Three lower bounds compared for a hindered plane rotor

(a) A plane rotor has H = −d²/dθ² + V with V = −(1/20) cos θ + 2 cos 2θ, on 2π-periodic functions and in units of its rotational constant. E₀ is its lowest energy among states odd in θ. Bound E₀ by a solvable potential, by a factorization and by Temple's inequality.
(b) As in (a), with V = −cos θ + 2 cos 2θ.

Bounds are rounded outwards (lower ones down, upper ones up), and energy variances are rounded up. Gaps, percentages and ratios of misses come from the rounded numbers as printed.

(a) Writing ψ = f(θ) sin θ turns H into −∇² + V on f, where ∇²f = f″ + 2f′ cot θ, with weight sin²θ, and V gains the constant 1. With c = cos θ ∈ [−1, 1] and the constant 1 included, V = 4c² − c/20 − 1.

Without V, level n is n(n + 2). Since
  V + 21/20 = 4c² − c/20 + 1/20 = 4c² + (1/20)(1 − c) ≥ 0
min–max gives E₀ ≥ −21/20.

For real W(θ), integrating ‖f′ + Wf‖² by parts gives H = A†A + U, with A = d/dθ + W and U = V + div W − W², where div W = W′ + 2W cot θ. As A†A ≥ 0, E₀ ≥ inf U, and a number lies under U if the difference can be written with no negative term. With W = (bc + a) sin θ, U = b²c⁴ + 2abc³ + (a² − b² + 4b + 4)c² + (−2ab + 3a − 1/20)c − a² − b − 1, and inf U is largest near a = 0.0113 and b = −0.878. For W = (1/80 − 7c/8) sin θ,
  div W = −7c²/2 + 3c/80 + 7/8 and W² = −49c⁴/64 + 7c³/320 + 4899c²/6400 − 7c/320 + 1/6400
  U = 49c⁴/64 − 7c³/320 − 1699c²/6400 + 3c/320 − 801/6400
  U + 31/200 = (c + 5/12)²[(49/64)(c − 181/420)² + 43/4608] + (1449/409600 − 161c/69120) ≥ 0
so E₀ ≥ −31/200 = −0.155.

Let E₁ be the next level in this sector. Without V, level n is n(n + 2). Since
  V + 9/8 = 4c² − c/20 + 1/8 = 4c² + (1/8 − c/20) ≥ 0
min–max gives E₁ ≥ 3 − 9/8 = 15/8. If E₁ ≥ ρ, then (H − E₀)(H − ρ) ≥ 0, so a state of mean energy η < ρ and variance σ² gives Temple's bounds η − σ²/(ρ − η) ≤ E₀ ≤ η.

For f = 1 − 2c²/5, Hf = −8c⁴/5 + c³/50 + 6c²/5 − c/20 − 1/5. Averaging over the normalized measure, ⟨cⁿ⁺²⟩/⟨cⁿ⟩ = (n + 1)/(n + 4) and odd moments vanish, so ⟨c²⟩ = 1/4, ⟨c⁴⟩ = 1/8, ⟨c⁶⟩ = 5/64 and ⟨c⁸⟩ = 7/128. Then
  ‖f‖² = ⟨4c⁴/25 − 4c²/5 + 1⟩ = 1/50 − 1/5 + 1 = 41/50
  (f, Hf) = ⟨16c⁶/25 − c⁵/125 − 52c⁴/25 + c³/25 + 32c²/25 − c/20 − 1/5⟩ = 1/20 − 13/50 + 8/25 − 1/5 = −9/100
  ‖Hf‖² = ⟨64c⁸/25 − 8c⁷/125 − 9599c⁶/2500 + 26c⁵/125 + 1039c⁴/500 − 16c³/125 − 191c²/400 + c/50 + 1/25⟩ = 7/50 − 9599/32000 + 1039/4000 − 191/1600 + 1/25 = 653/32000
so η = (−9/100)/(41/50) = −9/82 and σ² = (653/32000)/(41/50) − (9/82)² < 0.0129. Thus E₀ ≥ −9/82 − 0.0129/(15/8 + 9/82) > −0.1163.

So −0.1163 ≤ E₀ ≤ −0.1097, a gap of 0.35% of the height above the bottom of the well (1.89). Numerically (uncertified) E₀ ≈ −0.11037. On the same scale the lower bounds −1.0500, −0.1550 and −0.1163 miss it by 50%, 2.4% and 0.31%, and the upper by 0.035%. Here Temple's inequality comes 0.04463/0.00593 ≈ 7.5 times closer than the factorization.

(b) With c = cos θ ∈ [−1, 1] and the constant 1 included, V = 4c² − c − 1.

Without V, level n is n(n + 2). Since
  V + 17/16 = 4c² − c + 1/16 = 4(c − 1/8)² ≥ 0
min–max gives E₀ ≥ −17/16.

With W = (bc + a) sin θ, U = b²c⁴ + 2abc³ + (a² − b² + 4b + 4)c² + (−2ab + 3a − 1)c − a² − b − 1, and inf U is largest near a = 0.224 and b = −0.873. For W = (11/50 − 43c/50) sin θ,
  div W = −86c²/25 + 33c/50 + 43/50 and W² = −1849c⁴/2500 + 473c³/1250 + 432c²/625 − 473c/1250 + 121/2500
  U = 1849c⁴/2500 − 473c³/1250 − 82c²/625 + 24c/625 − 471/2500
  U + 21/100 = (c − 1/2)²[(1849/2500)(c + 21/86)² + 1/1000] + (413/40000 − 17c/2500) ≥ 0
so E₀ ≥ −21/100 = −0.21.

Without V, level n is n(n + 2). Since
  V + 17/16 = 4c² − c + 1/16 = 4(c − 1/8)² ≥ 0
min–max gives E₁ ≥ 3 − 17/16 = 31/16 > 9/5.

For f = 1 + c/6 − c²/3, Hf = −4c⁴/3 + c³ + 3c²/2 − 2c/3 − 1/3. Averaging over the normalized measure, ⟨cⁿ⁺²⟩/⟨cⁿ⟩ = (n + 1)/(n + 4) and odd moments vanish, so ⟨c²⟩ = 1/4, ⟨c⁴⟩ = 1/8, ⟨c⁶⟩ = 5/64 and ⟨c⁸⟩ = 7/128. Then
  ‖f‖² = ⟨c⁴/9 − c³/9 − 23c²/36 + c/3 + 1⟩ = 1/72 − 23/144 + 1 = 41/48
  (f, Hf) = ⟨4c⁶/9 − 5c⁵/9 − 5c⁴/3 + 53c³/36 + 3c²/2 − 13c/18 − 1/3⟩ = 5/144 − 5/24 + 3/8 − 1/3 = −19/144
  ‖Hf‖² = ⟨16c⁸/9 − 8c⁷/3 − 3c⁶ + 43c⁵/9 + 65c⁴/36 − 8c³/3 − 5c²/9 + 4c/9 + 1/9⟩ = 7/72 − 15/64 + 65/288 − 5/36 + 1/9 = 35/576
so η = (−19/144)/(41/48) = −19/123 and σ² = (35/576)/(41/48) − (19/123)² < 0.0473. Thus E₀ ≥ −19/123 − 0.0473/(9/5 + 19/123) > −0.1787.

So −0.1787 ≤ E₀ ≤ −0.1544, a gap of 1.3% of the height above the bottom of the well (1.90). Numerically (uncertified) E₀ ≈ −0.15919. On the same scale the lower bounds −1.0625, −0.2100 and −0.1787 miss it by 48%, 2.7% and 1.0%, and the upper by 0.25%. Here Temple's inequality comes 0.05081/0.01951 ≈ 2.6 times closer than the factorization.